Order of two Bloch levels at Γ in a hexagonal lattice with space group P3̄m1

A particle in the infinite continuum has H = −∇² + V, with

V = 0.2 C₁ + 0.1 C₂ + 0.05 C₃
C₁ = cos z
C₂ = cos x + cos y + cos(x − y)
C₃ = cos(x − z) + cos(y + z) + cos(x − y + z)

The coordinates are the phases bᵢ·r of the cell's reciprocal basis, so ∇² = ∂x² + ∂x∂y + ∂y² + 0.5∂z², with energies in units of ħ²b₁²/2m. Reciprocal vectors G = (h, j, l) have integer entries, and |G|² = h² + hj + j² + 0.5l².

At Bloch vector k = (0, 0, 0), sector A is odd under (x, y, z) → (−x + y, y, z) and (x − y, −y, −z). Sector B is odd under (x, x − y, z) and (−x, −y, −z). Bound their lowest levels, E_A and E_B, and Δ = E_B − E_A.

Bounds are rounded outwards (lower ones down, upper ones up). Percentages and bounds on Δ come from the printed numbers.

Term by term V ≥ −(0.2×1 + 0.1×3 + 0.05×3) = −0.65, and subdividing the cell proves V ≥ v = −0.331.

Sector A has symmetrized waves of kinetic energy 1, 1.5, 1.5, …, of which twelve are needed.

function | kinetic energy t | mean square
f₁ = cos x − cos(x − y) | 1 | 1
f₂ = cos(x + z) − cos(x − y − z) | 1.5 | 1
f₃ = cos(x − z) − cos(x − y + z) | 1.5 | 1
f₄ = cos(x − 2y) − cos(x + y) | 3 | 1
f₅ = cos(x + 2z) − cos(x − y − 2z) | 3 | 1
f₆ = cos(x − 2z) − cos(x − y + 2z) | 3 | 1
f₇ = sin(2x − y) sin z | 3.5 | 1/4
f₈ = cos(x − 2y − z) − cos(x + y + z) | 3.5 | 1
f₉ = cos(x − 2y + z) − cos(x + y − z) | 3.5 | 1
f₁₀ = cos 2x − cos(2x − 2y) | 4 | 1
f₁₁ = cos(2x − z) − cos(2x − 2y + z) | 4.5 | 1
f₁₂ = cos(2x − 2z) − cos(2x − 2y + 2z) | 6 | 1

C₁f₁ = (1/2) f₂ + (1/2) f₃
C₂f₁ = −(1/2) f₁ − (1/2) f₄ + (1/2) f₁₀
C₃f₁ = −(1/2) f₂ − f₇ − (1/2) f₈ + (1/2) f₁₁
Vf₁ = −0.05 f₁ + 0.075 f₂ + 0.1 f₃ − 0.05 f₄ − 0.05 f₇ − 0.025 f₈ + 0.05 f₁₀ + 0.025 f₁₁
C₁f₃ = (1/2) f₁ + (1/2) f₆
C₂f₃ = −(1/2) f₂ + f₇ − (1/2) f₉ + (1/2) f₁₁
C₃f₃ = −(1/2) f₄ − (1/2) f₅ + (1/2) f₁₂
Vf₃ = 0.1 f₁ − 0.05 f₂ − 0.025 f₄ − 0.025 f₅ + 0.1 f₆ + 0.1 f₇ − 0.05 f₉ + 0.05 f₁₁ + 0.025 f₁₂

So f₁ has energy θ = 1 − 0.05 = 0.95, and squared couplings (after normalization) w₂ = 0.075² = 0.005625, w₃ = 0.1² = 0.01, w₄ = 0.05² = 0.0025, w₇ = 0.05²/4 = 0.000625, w₈ = 0.025² = 0.000625, w₁₀ = 0.05² = 0.0025 and w₁₁ = 0.025² = 0.000625. Orthogonal to f₁ and f₃, H ≥ t + v ≥ 1.5 − 0.331 = 1.169. So E = 0.9034 is a lower bound if the Schur complement of H − E on f₁ and f₃ is nonnegative. Each other function lowers that by at most the product of its couplings over t + v − E, which leaves [[a, b], [b, c]], with
a = 0.0466 − 0.005625/0.2656 − 0.0025/1.7656 − 0.00125/2.2656 − 0.0025/2.7656 − 0.000625/3.2656 ≥ 0.02235
c = 0.5966 − 0.0025/0.2656 − 0.01125/1.7656 − 0.005/2.2656 − 0.0025/3.2656 − 0.000625/4.7656 ≥ 0.57771
|b| = |0.1 + 0.00375/0.2656 − 0.00125/1.7656 + 0.00125/2.2656 − 0.00125/3.2656| ≤ 0.11358
As a > 0 and ac ≥ b², E_A ≥ 0.9034. From above, f₁ + u f₃ has energy (0.95 + 0.2 u + 1.5 u²)/(1 + u²), and u = −0.18 gives E_A ≤ 0.9324.

Sector B starts at t = 1, 1.5, 1.5, …, of which 13 are needed.

function | t | mean square
g₁ = sin y − sin(x − y) | 1 | 1
g₂ = sin(y + z) − sin(x − y + z) | 1.5 | 1
g₃ = sin(y − z) − sin(x − y − z) | 1.5 | 1
g₄ = sin(2x − y) − sin(x + y) | 3 | 1
g₅ = sin(y − 2z) − sin(x − y − 2z) | 3 | 1
g₆ = sin(x − 2y) | 3 | 1/2
g₇ = sin(2x − y − z) − sin(x + y − z) | 3.5 | 1
g₈ = sin(x − 2y) cos z | 3.5 | 1/4
g₉ = sin 2y − sin(2x − 2y) | 4 | 1
g₁₀ = sin(2y + z) − sin(2x − 2y + z) | 4.5 | 1
g₁₁ = sin(2y − z) − sin(2x − 2y − z) | 4.5 | 1
g₁₂ = sin(2x − y − 2z) − sin(x + y − 2z) | 5 | 1
g₁₃ = sin(x − 2y) cos 2z | 5 | 1/4

C₁g₁ = (1/2) g₂ + (1/2) g₃
C₂g₁ = (1/2) g₁ − (1/2) g₄ − g₆ + (1/2) g₉
C₃g₁ = (1/2) g₃ − (1/2) g₇ − g₈ + (1/2) g₁₀
Vg₁ = 0.05 g₁ + 0.1 g₂ + 0.125 g₃ − 0.05 g₄ − 0.1 g₆ − 0.025 g₇ − 0.05 g₈ + 0.05 g₉ + 0.025 g₁₀
C₁g₃ = (1/2) g₁ + (1/2) g₅
C₂g₃ = (1/2) g₂ − (1/2) g₇ − g₈ + (1/2) g₁₁
C₃g₃ = (1/2) g₁ + (1/2) g₉ − (1/2) g₁₂ − g₁₃
Vg₃ = 0.125 g₁ + 0.05 g₂ + 0.1 g₅ − 0.05 g₇ − 0.1 g₈ + 0.025 g₉ + 0.05 g₁₁ − 0.025 g₁₂ − 0.05 g₁₃

Here θ = 1 + 0.05 = 1.05, and w₂ = 0.1² = 0.01, w₃ = 0.125² = 0.015625, w₄ = 0.05² = 0.0025, w₆ = 0.1²/2 = 0.005, w₇ = 0.025² = 0.000625, w₈ = 0.05²/4 = 0.000625, w₉ = 0.05² = 0.0025 and w₁₀ = 0.025² = 0.000625. Keeping g₁ and g₃, with E = 0.973 below 1.5 − 0.331:
a = 0.077 − 0.01/0.196 − 0.0075/1.696 − 0.00125/2.196 − 0.0025/2.696 − 0.000625/3.196 ≥ 0.0198
c = 0.527 − 0.0025/0.196 − 0.01/1.696 − 0.005/2.196 − 0.000625/2.696 − 0.0025/3.196 − 0.00125/3.696 ≥ 0.5047
|b| = |0.125 − 0.005/0.196 − 0.0025/2.196 − 0.00125/2.696| ≤ 0.0979
As a > 0 and ac ≥ b², E_B ≥ 0.973. From above, g₁ + u g₃ has energy (1.05 + 0.25 u + 1.5 u²)/(1 + u²), and u = −0.26 gives E_B ≤ 1.018.

So far 0.0406 ≤ Δ ≤ 0.1146, which already puts A lower. Now let P project on a sector's n functions of least kinetic energy, listed above or not. Ritz's upper bound ignores the rest. Schur's lower bound keeps the couplings to them, but lowers V to −0.331 among them. Aronszajn's lowers W = V + 0.331 ≥ 0 to WP(PWP)⁻¹PW, and also bounds the second level, which Temple's inequality needs.

sector | n | Ritz (upper) | Schur | Aronszajn | Temple | (upper − best lower)/splitting | time
A | 1 | 0.950 | 0.890 | 0.899 | 0.847 | 63% | 6 ms
A | 3 | 0.9206 | 0.9179 | 0.9179 | 0.9099 | 3.3% | 5 ms
A | 9 | 0.91904 | 0.91820 | 0.91821 | 0.91476 | 1.0% | 7 ms
A | 22 | 0.91829788 | 0.91829746 | 0.91829746 | 0.91829282 | 0.00052% | 9 ms
B | 1 | 1.050 | 0.934 | 0.955 | 0.734 | 118% | 14 ms
B | 3 | 1.0031 | 0.9980 | 0.9981 | 0.9819 | 6.2% | 6 ms
B | 7 | 0.99967 | 0.99884 | 0.99885 | 0.99465 | 1.0% | 14 ms
B | 16 | 0.9989366 | 0.9989289 | 0.9989290 | 0.9988498 | 0.0094% | 9 ms
B | 43 | 0.99892955 | 0.99892950 | 0.99892950 | 0.99892879 | 6.2×10⁻⁵% | 20 ms

Hence 0.08063162 ≤ Δ ≤ 0.08063209, and A is lower. Among all the levels at this k (uncertified), E_A is shared by bands 5 and 6 and E_B is shared by bands 7 and 8.

First-order perturbation theory gives Δ = 0.1. Second order gives 0.95 − 0.015625/0.5 − 0.0025/2 − 0.00125/2.5 − 0.0025/3 − 0.000625/3.5 ≈ 0.91599 for A, which is provably too low, by about 2.9% of |Δ|. For B it gives 1.05 − 0.025625/0.5 − 0.0075/2 − 0.00125/2.5 − 0.0025/3 − 0.000625/3.5 ≈ 0.99349, which is provably too low, by about 6.7% of |Δ|.

Against E_B ≈ 0.9989295, at n = 7 the Ritz value, 0.9996647, is 0.0007352 too high and the Schur bound, 0.9988479, is 0.0000816 too low. The omitted part of the state has mean kinetic energy 4.0 and mean potential −0.04 (uncertified), where the bound assumes −0.331. Giving every omitted function the least of their kinetic energies, 3.5, makes the Schur bound 0.9986425, which multiplies its error by 3.5. Using the floor −0.65 instead makes the Schur bound 0.9987371, which multiplies its error by 2.4.